A ladder of bounds on the lowest ¹Σ⁺, ³Σ⁺ and ³Π levels of two electrons on charges 3/2, 1/2, 1/2 and 1/2 (line, R = 2.5 bohr)

Two electrons move in the continuum around fixed point charges: X(1), X(2), X(3) and X(4) lie on a line in that order, with spacing R, where R = 2.5. In atomic units Ĥ = h₁ + h₂ + 1/r₁₂, with h = −∇²/2 − (3/2)/r_X(1) − (1/2)/r_X(2) − (1/2)/r_X(3) − (1/2)/r_X(4). Energies omit the Coulomb energy among the centres, 2·(1/4)/2.5 + (3/4)/2.5 + (1/4)/5 + (3/4)/5 + (3/4)/7.5 = 0.8. The point group is C∞v, of whose rotations about the z axis only multiples of 45° are used to sort the states. In each of the sectors ¹Σ⁺ (totally symmetric), ³Σ⁺ and ³Π (transforming like x), the levels are E₀ ≤ E₁ ≤ …, with each multiplet counted once. Enclose E₀.

Bounds are rounded outwards (lower ones and ρ down, upper ones up). Percentage gaps come from the printed numbers.

The simplest bound unites the centres. With the hydrogen-like g_A = −∇²/2 − 3/r_A, h = (1/2)g_X(1) + (1/6)g_X(2) + (1/6)g_X(3) + (1/6)g_X(4), so dropping the repulsion and filling each g's shells gives at least −9 for singlets (1s²) and −5.625 for triplets (1s 2s). The states of h below −0.232 are counted by the eigenvalues above 1 of its Birman–Schwinger kernel. Expanding that in 1540 Sturmians, with a bound on the rest, shows that eigenvalue number 26 is at most 0.99, so there are only 25: 9×σ + 5×π + 2×δ + φ. Gaussian orbitals |i⟩ approximate those, and 4×σ + 2×π more allow for correlation. Bounds on their residuals prove h ≥ Σ eᵢ|i⟩⟨i| − 0.232(1 − P), where P projects on all 33. These are the main ones used below, with their radius about the centre of charge, their mean inverse distance from each kind of centre (which shows where they sit) and their e:

orbital | √⟨r²⟩ | ⟨1/r_X(1)⟩ | ⟨1/r_X(2)⟩ | ⟨1/r_X(3)⟩ | ⟨1/r_X(4)⟩ | e
1σ | 2.66 | 1.48 | 0.42 | 0.21 | 0.14 | −1.4990
2σ | 2.37 | 0.38 | 0.68 | 0.50 | 0.25 | −0.8672
3σ | 3.89 | 0.28 | 0.39 | 0.52 | 0.46 | −0.6557
1π | 3.48 | 0.40 | 0.35 | 0.23 | 0.15 | −0.6081
4σ | 4.9 | 0.41 | 0.25 | 0.16 | 0.12 | −0.5235
2π | 4.5 | 0.25 | 0.27 | 0.29 | 0.22 | −0.4433
5σ | 5.1 | 0.24 | 0.29 | 0.36 | 0.37 | −0.4417
3π | 6.7 | 0.20 | 0.21 | 0.17 | 0.14 | −0.3290
4π | 6.3 | 0.20 | 0.19 | 0.20 | 0.20 | −0.3025

¹Σ⁺ has 13·14/2 (σ⊗σ) + 7·8/2 (π⊗π) + 2·3/2 (δ⊗δ) + 1·2/2 (φ⊗φ) = 123 configurations. ³Σ⁺ has 13·12/2 (σ⊗σ) + 7·6/2 (π⊗π) + 2·1/2 (δ⊗δ) = 100 configurations. ³Π has 13·7 (σ⊗π) + 7·2 (π⊗δ) + 2·1 (δ⊗φ) = 107 configurations. Without repulsion a configuration has its bare energy, the sum of its e. A state with an electron outside P is only known to lie above −1.4990 − 0.232 = −1.7310, a ceiling on every bound from these orbitals. Bazley's projection restores part of the repulsion: by Cauchy–Schwarz, 1/r₁₂ is at least the operator that is (Q r₁₂ Q)⁻¹ on a set Q of configurations and 0 elsewhere, so that replacement lowers every level.

Alone in Q, a configuration is lifted by 1/⟨r₁₂⟩, which is less than its true ⟨1/r₁₂⟩, while the others stay at their bare energies. The lowest few are:

sector | configuration | bare | ⟨r₁₂⟩ | bare + 1/⟨r₁₂⟩ | ⟨1/r₁₂⟩
¹Σ⁺ | (1σ)² | −1.4990 − 1.4990 = −2.9980 | 1.479 | −2.32 | 0.926
¹Σ⁺ | 1σ 2σ | −1.4990 − 0.8672 = −2.3662 | 3.551 | −2.08 | 0.384
¹Σ⁺ | 1σ 3σ | −1.4990 − 0.6557 = −2.1547 | 5.242 | −1.96 | 0.288
¹Σ⁺ | 1σ 4σ | −1.4990 − 0.5235 = −2.0225 | 3.629 | −1.75 | 0.387
³Σ⁺ | 1σ 2σ | −1.4990 − 0.8672 = −2.3662 | 3.730 | −2.10 | 0.316
³Σ⁺ | 1σ 3σ | −1.4990 − 0.6557 = −2.1547 | 5.339 | −1.97 | 0.244
³Σ⁺ | 1σ 4σ | −1.4990 − 0.5235 = −2.0225 | 3.721 | −1.75 | 0.320
³Σ⁺ | 1σ 5σ | −1.4990 − 0.4417 = −1.9407 | 5.968 | −1.77 | 0.225
³Π | 1σ 1π | −1.4990 − 0.6081 = −2.1071 | 3.324 | −1.81 | 0.360
³Π | 1σ 2π | −1.4990 − 0.4433 = −1.9423 | 5.278 | −1.75 | 0.234
³Π | 1σ 3π | −1.4990 − 0.3290 = −1.8280 | 6.219 | −1.67 | 0.200
³Π | 1σ 4π | −1.4990 − 0.3025 = −1.8015 | 6.819 | −1.65 | 0.187

With Q made of all configurations of the lowest orbitals (39 s in all), each sector's first two levels are bounded as follows:

orbitals | size of Q in ¹Σ⁺ | E₀ ≥ | E₁ ≥ | size of Q in ³Σ⁺ | E₀ ≥ | E₁ ≥ | size of Q in ³Π | E₀ ≥ | E₁ ≥
1 | 1 | −2.3662 | −2.3220 | 0 | −2.3662 | −2.1547 | 0 | −2.1071 | −1.9423
2 | 3 | −2.3233 | −2.1547 | 1 | −2.1547 | −2.0981 | 0 | −2.1071 | −1.9423
3 | 6 | −2.3218 | −2.0816 | 3 | −2.1035 | −2.0225 | 0 | −2.1071 | −1.9423
5 | 7 | −2.3198 | −2.0815 | 3 | −2.1035 | −2.0225 | 3 | −1.9423 | −1.8280
8 | 13 | −2.3111 | −2.0806 | 7 | −2.1024 | −1.9407 | 8 | −1.8280 | −1.8202
12 | 25 | −2.3088 | −2.0794 | 16 | −2.1013 | −1.9265 | 14 | −1.8280 | −1.8197
18 | 47 | −2.3060 | −2.0791 | 34 | −2.1010 | −1.9258 | 36 | −1.8196 | −1.7540
25 | 64 | −2.3056 | −2.0790 | 47 | −2.1008 | −1.9256 | 57 | −1.8194 | ceiling
29 | 91 | −2.3010 | −2.0779 | 71 | −2.1001 | −1.9239 | 80 | −1.8185 | ceiling
33 | 123 | −2.2729 | −2.0738 | 100 | −2.0986 | −1.9212 | 107 | −1.8167 | ceiling

For a normalized ψ of K symmetrized correlated Gaussians, λ = ⟨Ĥ⟩ is an upper bound and r = (Ĥ − λ)ψ is the residual. If λ < ρ ≤ E₁, then (Ĥ − E₀)(Ĥ − ρ) ≥ 0, which gives Temple's E₀ ≥ λ − ‖r‖²/(ρ − λ). Even with half its kinetic energy, h is certified to stay above −3. So with T the electrons' kinetic energy and any s > 0, Ĥ + c ≥ (T + s)/2 for c = 6 + s/2. Dividing the product by Ĥ + c discounts the residual's short wavelengths, and gives the weighted bound E₀ ≥ λ − μ(ρ + c)/(ρ − λ) for a certified μ ≥ 2⟨r|(T + s)⁻¹|r⟩. Both norms are rounded up far enough to cover the rounding of λ.

¹Σ⁺ has ρ = −2.074, s = 2 and c = 7:

K | λ | ‖r‖² | μ | Temple's bound | weighted bound | seconds
4 | −2.204 | 1.32 | 0.0454 | −12.4 | −3.925 | 0.2
8 | −2.225 | 0.997 | 0.0183 | −8.83 | −2.822 | 0.5
16 | −2.234 | 0.628 | 0.00485 | −6.16 | −2.384 | 1.1
32 | −2.2362 | 0.283 | 0.00108 | −3.99 | −2.2690 | 2.2
64 | −2.23668 | 0.105 | 0.000109 | −2.883 | −2.23999 | 5.7
128 | −2.236722 | 0.0422 | 9.40×10⁻⁶ | −2.497 | −2.237007 | 17
256 | −2.2367254 | 0.0207 | 1.01×10⁻⁶ | −2.364 | −2.2367560 | 59

In the last row ρ − λ = 0.1627254, so the weighted bound subtracts 1.01×10⁻⁶·4.926/0.1627254 ≤ 0.0000306.

³Σ⁺ has ρ = −1.922, s = 2 and c = 7:

K | λ | ‖r‖² | μ | Temple's bound | weighted bound | seconds
4 | −2.061 | 1.07 | 0.0389 | −9.76 | −3.483 | 0.2
8 | −2.083 | 0.813 | 0.0182 | −7.14 | −2.658 | 0.4
16 | −2.0918 | 0.513 | 0.00621 | −5.12 | −2.2776 | 1
32 | −2.0947 | 0.259 | 0.00128 | −3.60 | −2.1324 | 2.1
64 | −2.09525 | 0.122 | 0.000166 | −2.800 | −2.10012 | 4.8
128 | −2.095321 | 0.0409 | 1.57×10⁻⁵ | −2.332 | −2.095781 | 16
256 | −2.0953272 | 0.0222 | 1.61×10⁻⁶ | −2.224 | −2.0953744 | 60

In the last row ρ − λ = 0.1733272, so the weighted bound subtracts 1.61×10⁻⁶·5.078/0.1733272 ≤ 0.0000472.

³Π has ρ = −1.731, s = 2 and c = 7 (its Gaussians also reach ³Φ, which Bazley's bound puts above −1.7310):

K | λ | ‖r‖² | μ | Temple's bound | weighted bound | seconds
4 | −1.794 | 0.686 | 0.0116 | −12.7 | −2.765 | 0.3
8 | −1.8070 | 0.595 | 0.00887 | −9.64 | −2.4220 | 0.7
16 | −1.8122 | 0.411 | 0.00281 | −6.88 | −1.9946 | 1.5
32 | −1.8135 | 0.199 | 0.000551 | −4.23 | −1.8487 | 3.7
64 | −1.81382 | 0.101 | 0.000105 | −3.04 | −1.82051 | 9.5
128 | −1.81386 | 0.0493 | 2.10×10⁻⁵ | −2.409 | −1.81520 | 30
256 | −1.813869 | 0.0212 | 5.94×10⁻⁶ | −2.070 | −1.814247 | 100

In the last row ρ − λ = 0.082869, so the weighted bound subtracts 5.94×10⁻⁶·5.269/0.082869 ≤ 0.000378.

Here are the lower bounds together. In brackets is each one's gap to the best upper bound, relative to the ionization energy (the ion's ground energy, from a separate trial function, less this level's upper bound: −1.498 + 2.236 = 0.738 for ¹Σ⁺, −1.498 + 2.095 = 0.597 for ³Σ⁺, −1.498 + 1.813 = 0.315 for ³Π).

method | ¹Σ⁺ | ³Σ⁺ | ³Π
united centres | −9 (916%) | −5.625 (591%) | −5.625 (1210%)
bare | −2.9980 (103%) | −2.3662 (45%) | −2.1071 (93%)
Bazley, one configuration | −2.3662 (18%) | −2.1547 (9.9%) | −1.9423 (41%)
Bazley, 33 orbitals | −2.2729 (4.9%) | −2.0986 (0.55%) | −1.8167 (0.90%)
Temple | −2.364 (17%) | −2.224 (22%) | −2.070 (81%)
weighted | −2.2367560 (0.0041%) | −2.0953744 (0.0079%) | −1.814247 (0.12%)
E₀ ∈ | [−2.2367560, −2.2367254] | [−2.0953744, −2.0953272] | [−1.814247, −1.813869]

³Σ⁺ − ¹Σ⁺ is in [0.1413510, 0.1414288], and the first row whose bound on ³Σ⁺ proves that order is "Bazley, one configuration". ³Π − ¹Σ⁺ is in [0.4224784, 0.4228870], and the first row whose bound on ³Π proves that order is "bare". The lowest triplet is ³Σ⁺, as the same methods give ³Π ≥ −1.814247 and at least −1.7310 in every other sector. The last trial functions have these means, which are not bounds (Σ runs over the electrons, and equivalent centres are averaged):

state | kinetic energy | r₁₂ | 1/r₁₂ | Σ1/r_X(1) | Σ1/r_X(2) | Σ1/r_X(3) | Σ1/r_X(4)
¹Σ⁺ | 1.428 | 2.35 | 0.580 | 2.260 | 0.940 | 0.473 | 0.295
³Σ⁺ | 1.385 | 4.98 | 0.229 | 1.735 | 0.888 | 0.824 | 0.501
³Π | 1.283 | 5.26 | 0.223 | 1.707 | 0.706 | 0.476 | 0.337